From DQG towards DQG+T1+T2, one inequality at a time: triplet NaAs, (4e, 7o)

The bond length is set to 2.75 Å. H is the Coulomb Hamiltonian of 4 electrons in the 7 natural orbitals of a ³A₂ CASSCF/cc-pVDZ solution, with 20 inner orbitals (11 a₁, 1 a₂, 4 b₁, 4 b₂) kept full. This finite model is defined by its integrals in double precision, and its lower bounds say nothing about the continuum.

Orbitals (C2v labels; main atomic weights; outer means beyond the valence shells):
1 (a₁): σ on As; As 4p 52%, As 4s 44%
2 (b₁), 3 (b₂): As 4pπ
4 (a₁): outer σ
5 (b₁), 6 (b₂): outer As dπ
7 (a₁): outer As dδ

The determinant Φ with occupations |2110000⟩ and unpaired spins up lies at −2396.0219 hartree. E is H's lowest triplet eigenvalue, in millihartree (mEh) from there, and −E will be called the correlation energy. Starting from the DQG lower bound, how much does each short violated inequality of type T1 or T2 buy?

Energy bounds are rounded outwards (lower ones down, upper ones up). The gaps and percentages that follow come from the printed numbers.

⟨H⟩ is linear in the one- and two-electron density matrices (the moments), so its minimum under conditions that every state obeys is a lower bound, here certified in interval arithmetic. The minimizing moments are called the optimum. With annihilators a, occupations n = a†a and their total N, ⟨B†B⟩ ≥ 0 for any linear combination B of monomials aa (D), a†a† (Q) or a†a (G). For aaa (T1) or a†aa (T2), the three-electron terms cancel in ⟨B†B + BB†⟩ ≥ 0. With S_z = S = 1, the sum rules are ⟨X(N↑ − 3)⟩ = ⟨X(N↓ − 1)⟩ = ⟨XS₊⟩ = 0 for X = 1 or a†a.

Full CI (56 ³A₂ functions) gives a state Ψ with the leading weights |2110000⟩ 0.974, |0112000⟩ 0.0043, |1110001⟩ 0.0039, |1011100⟩ 0.0025, |1101010⟩ 0.0025, |0210100⟩ 0.0024 and occupations 1.962, 0.998, 0.998, 0.015, 0.010, 0.010, 0.007. Ψ proves E ≤ −31.3188 and is numerically exact, so a lower bound's gap to that is its own slack. DQG gives E ≥ −32.123, a gap of 2.6% of the correlation energy, and DQG+T1+T2 gives E ≥ −31.3194 (0.0019%, in 6.2 s). Each step below finds a few monomials that expose a violation in the last optimum, imposes the condition on all their combinations (a small block of its matrix), and minimizes again. Progress is given as a share of the way from DQG to DQG+T1+T2. Moments are uncertified, and those of the DQG optimum include the occupations 1.960, 0.997, 0.997, 0.016, 0.011, 0.011, 0.007.

Step 1. The optimum violates T1 on orbitals 2, 3 [As 4pπ], 5, 6 [outer As dπ] and 7 [outer As dδ]. Take B₁ = a₇↑a₆↑a₅↑ and B₂ = a₇↑a₃↑a₂↑ (braces are anticommutators).
rounded mean of | Ψ | DQG
{B₁†, B₁} = n₅↑n₆↑n₇↑ + (1−n₅↑)(1−n₆↑)(1−n₇↑) = 1 − n₅↑ − n₆↑ − n₇↑ + n₅↑n₆↑ + n₅↑n₇↑ + n₆↑n₇↑ | 0.9794 | 0.9833
{B₂†, B₂} = n₂↑n₃↑n₇↑ + (1−n₂↑)(1−n₃↑)(1−n₇↑) | 0.0010 | −0.0004
{B₁†, B₂} = [n₇↑ + (1−n₇↑)]a†₅↑a†₆↑a₃↑a₂↑ = a†₅↑a†₆↑a₃↑a₂↑ | −0.0281 | −0.0382
The last column's −0.0004 for B₂ is already impossible, and the cross term makes it worse. For B = B₁ + 15B₂, ⟨B†B + BB†⟩ = 0.9833 − 225×0.0004 − 30×0.0382 = −0.2527, against 0.3614 in Ψ. Then E ≥ −32.024, up by 0.099, and 12% of the way.

Step 2. The optimum violates T1 on orbitals 1 [σ on As], 2, 3 [As 4pπ] and 5, 6 [outer As dπ]. Take B₁ = a₆↑a₃↑a₁↑ and B₂ = a₅↑a₂↑a₁↑.
rounded mean of | Ψ | after step 1
{B₁†, B₁} = n₁↑n₃↑n₆↑ + (1−n₁↑)(1−n₃↑)(1−n₆↑) = 1 − n₁↑ − n₃↑ − n₆↑ + n₁↑n₃↑ + n₁↑n₆↑ + n₃↑n₆↑ | 0.0000 | −0.0001
{B₂†, B₂} = n₁↑n₂↑n₅↑ + (1−n₁↑)(1−n₂↑)(1−n₅↑) | 0.0000 | −0.0001
{B₁†, B₂} = [n₁↑ + (1−n₁↑)]a†₃↑a†₆↑a₅↑a₂↑ = a†₃↑a†₆↑a₅↑a₂↑ | 0.0000 | −0.0007
The last column's −0.0001 for B₁ is already impossible, and the cross term makes it worse. For B = B₁ + B₂, ⟨B†B + BB†⟩ = −0.0001 − 0.0001 − 2×0.0007 = −0.0016, against 0.0000 in Ψ. Then E ≥ −31.967, up by 0.057, and 19% of the way.

Step 3. The optimum violates T1 on orbitals 2 [As 4pπ], 4 [outer σ], 5 [outer As dπ] and 7 [outer As dδ]. Take B₁ = a₅↑a₄↑a₂↑ and B₂ = a₇↑a₅↑a₂↑.
rounded mean of | Ψ | after step 2
{B₁†, B₁} = n₂↑n₄↑n₅↑ + (1−n₂↑)(1−n₄↑)(1−n₅↑) = 1 − n₂↑ − n₄↑ − n₅↑ + n₂↑n₄↑ + n₂↑n₅↑ + n₄↑n₅↑ | 0.0027 | 0.0028
{B₂†, B₂} = n₂↑n₅↑n₇↑ + (1−n₂↑)(1−n₅↑)(1−n₇↑) | 0.0003 | 0.0003
{B₁†, B₂} = −[n₂↑n₅↑ − (1−n₂↑)(1−n₅↑)]a†₄↑a₇↑ = (1 − n₂↑ − n₅↑)a†₄↑a₇↑ | 0.0008 | 0.0018
In the last column the cross term's size exceeds the Cauchy–Schwarz limit √(0.0028×0.0003) = 0.0009. For B = B₁ − 2B₂, ⟨B†B + BB†⟩ = 0.0028 + 4×0.0003 − 4×0.0018 = −0.0032, against 0.0007 in Ψ. Then E ≥ −31.949, up by 0.018, and 22% of the way.

Step 4. The optimum violates T2 on orbitals 2, 3 [As 4pπ], 5 [outer As dπ] and 7 [outer As dδ]. Take B₁ = a†₅↓a₇↑a₃↑ and B₂ = a†₂↓a₇↑a₃↑.
rounded mean of | Ψ | after step 3
{B₁†, B₁} = n₃↑(1−n₅↓)n₇↑ + (1−n₃↑)n₅↓(1−n₇↑) = n₅↓ − n₃↑n₅↓ + n₃↑n₇↑ − n₅↓n₇↑ | 0.0024 | 0.0015
{B₂†, B₂} = (1−n₂↓)n₃↑n₇↑ + n₂↓(1−n₃↑)(1−n₇↑) | 0.0013 | 0.0002
{B₁†, B₂} = −[n₃↑n₇↑ − (1−n₃↑)(1−n₇↑)]a†₂↓a₅↓ = (1 − n₃↑ − n₇↑)a†₂↓a₅↓ | 0.0012 | 0.0013
In the last column the cross term's size exceeds the Cauchy–Schwarz limit √(0.0015×0.0002) = 0.0005. For B = B₁ − B₂, ⟨B†B + BB†⟩ = 0.0015 + 0.0002 − 2×0.0013 = −0.0009, against 0.0013 in Ψ. Then E ≥ −31.937, up by 0.012, and 23% of the way.

Step 5. The optimum violates T2 on orbitals 2, 3 [As 4pπ], 6 [outer As dπ] and 7 [outer As dδ]. Take B₁ = a†₆↓a₇↑a₂↑ and B₂ = a†₃↓a₇↑a₂↑.
rounded mean of | Ψ | after step 4
{B₁†, B₁} = n₂↑(1−n₆↓)n₇↑ + (1−n₂↑)n₆↓(1−n₇↑) = n₆↓ − n₂↑n₆↓ + n₂↑n₇↑ − n₆↓n₇↑ | 0.0024 | 0.0014
{B₂†, B₂} = n₂↑(1−n₃↓)n₇↑ + (1−n₂↑)n₃↓(1−n₇↑) | 0.0013 | 0.0001
{B₁†, B₂} = −[n₂↑n₇↑ − (1−n₂↑)(1−n₇↑)]a†₃↓a₆↓ = (1 − n₂↑ − n₇↑)a†₃↓a₆↓ | 0.0012 | 0.0013
In the last column the cross term's size exceeds the Cauchy–Schwarz limit √(0.0014×0.0001) = 0.0004. For B = B₁ − B₂, ⟨B†B + BB†⟩ = 0.0014 + 0.0001 − 2×0.0013 = −0.0011, against 0.0013 in Ψ. Then E ≥ −31.921, up by 0.016, and 25% of the way.

Step 6. The optimum violates T1 on orbitals 3 [As 4pπ], 4 [outer σ], 6 [outer As dπ] and 7 [outer As dδ]. Take B₁ = a₆↑a₄↑a₃↑ and B₂ = a₇↑a₆↑a₃↑.
rounded mean of | Ψ | after step 5
{B₁†, B₁} = n₃↑n₄↑n₆↑ + (1−n₃↑)(1−n₄↑)(1−n₆↑) = 1 − n₃↑ − n₄↑ − n₆↑ + n₃↑n₄↑ + n₃↑n₆↑ + n₄↑n₆↑ | 0.0027 | 0.0032
{B₂†, B₂} = n₃↑n₆↑n₇↑ + (1−n₃↑)(1−n₆↑)(1−n₇↑) | 0.0003 | 0.0003
{B₁†, B₂} = −[n₃↑n₆↑ − (1−n₃↑)(1−n₆↑)]a†₄↑a₇↑ = (1 − n₃↑ − n₆↑)a†₄↑a₇↑ | −0.0008 | −0.0017
In the last column the cross term's size exceeds the Cauchy–Schwarz limit √(0.0032×0.0003) = 0.0010. For B = B₁ + 2B₂, ⟨B†B + BB†⟩ = 0.0032 + 4×0.0003 − 4×0.0017 = −0.0024, against 0.0007 in Ψ. Then E ≥ −31.913, up by 0.008, and 26% of the way.

Step 7. The optimum violates T1 on orbitals 1 [σ on As], 2, 3 [As 4pπ], 5, 6 [outer As dπ] and 7 [outer As dδ]. Take B₁ = a₆↑a₂↑a₁↑, B₂ = a₅↑a₃↑a₁↑ and B₃ = a₇↑a₃↑a₂↑.
rounded mean of | Ψ | after step 6
{B₁†, B₁} = n₁↑n₂↑n₆↑ + (1−n₁↑)(1−n₂↑)(1−n₆↑) = 1 − n₁↑ − n₂↑ − n₆↑ + n₁↑n₂↑ + n₁↑n₆↑ + n₂↑n₆↑ | 0.0030 | 0.0024
{B₂†, B₂} = n₁↑n₃↑n₅↑ + (1−n₁↑)(1−n₃↑)(1−n₅↑) | 0.0030 | 0.0024
{B₃†, B₃} = n₂↑n₃↑n₇↑ + (1−n₂↑)(1−n₃↑)(1−n₇↑) | 0.0010 | 0.0011
{B₁†, B₂} = [n₁↑ + (1−n₁↑)]a†₂↑a†₆↑a₅↑a₃↑ = a†₂↑a†₆↑a₅↑a₃↑ | −0.0022 | −0.0020
{B₁†, B₃} = −[n₂↑ + (1−n₂↑)]a†₁↑a†₆↑a₇↑a₃↑ = −a†₁↑a†₆↑a₇↑a₃↑ | 0.0006 | 0.0010
{B₂†, B₃} = [n₃↑ + (1−n₃↑)]a†₁↑a†₅↑a₇↑a₂↑ = a†₁↑a†₅↑a₇↑a₂↑ | 0.0006 | 0.0010
For B = B₁ + B₂ − B₃, the last column gives ⟨B†B + BB†⟩ = 0.0024 + 0.0024 + 0.0011 − 2×0.0020 − 2×0.0010 − 2×0.0010 = −0.0021, against 0.0002 in Ψ. Then E ≥ −31.836, up by 0.077, and 36% of the way.

Step 8. The optimum violates T1 on orbitals 1 [σ on As], 2, 3 [As 4pπ], 4 [outer σ], 5, 6 [outer As dπ] and 7 [outer As dδ]. Take B₁ = a₇↑a₅↑a₁↑, B₂ = a₆↑a₅↑a₃↑ and B₃ = a₇↑a₄↑a₂↑, with {B₂†, B₃} = 0.
rounded mean of | Ψ | after step 7
{B₁†, B₁} = n₁↑n₅↑n₇↑ + (1−n₁↑)(1−n₅↑)(1−n₇↑) = 1 − n₁↑ − n₅↑ − n₇↑ + n₁↑n₅↑ + n₁↑n₇↑ + n₅↑n₇↑ | 0.01005 | 0.00989
{B₂†, B₂} = n₃↑n₅↑n₆↑ + (1−n₃↑)(1−n₅↑)(1−n₆↑) | 0.00305 | 0.00238
{B₃†, B₃} = n₂↑n₄↑n₇↑ + (1−n₂↑)(1−n₄↑)(1−n₇↑) | 0.00213 | 0.00184
{B₁†, B₂} = [n₅↑ + (1−n₅↑)]a†₁↑a†₇↑a₆↑a₃↑ = a†₁↑a†₇↑a₆↑a₃↑ | −0.00330 | −0.00327
{B₁†, B₃} = [n₇↑ + (1−n₇↑)]a†₁↑a†₅↑a₄↑a₂↑ = a†₁↑a†₅↑a₄↑a₂↑ | −0.00339 | −0.00361
For B = B₁ + B₂ + 2B₃, the last column gives ⟨B†B + BB†⟩ = 0.00989 + 0.00238 + 4×0.00184 − 2×0.00327 − 4×0.00361 = −0.00135, against 0.00146 in Ψ. Then E ≥ −31.833, up by 0.003, and 36% of the way.

Some later steps, taken in the same way:
step | type | the block's lowest eigenvalue | E ≥ | of the way | gap over −E
10 | T1 | −0.00039 | −31.789 | 42% | 1.5%
15 | T1 | −0.00013 | −31.729 | 49% | 1.3%
20 | T2 | −0.00015 | −31.691 | 54% | 1.2%
30 | T1 | −0.000064 | −31.646 | 59% | 1.0%
40 | T1 | −0.000012 | −31.640 | 60% | 1.0%

At step 10, withdrawing the block of step 1, 2, 3, 4, 5, 6, 7 or 8 would cost 0.003, 0.061, 0.016, under 0.001, under 0.001, 0.016, 0.066 or 0.010 mEh. After step 40, the whole matrices still have an eigenvalue of −0.00027 in T1 and −0.00046 in T2.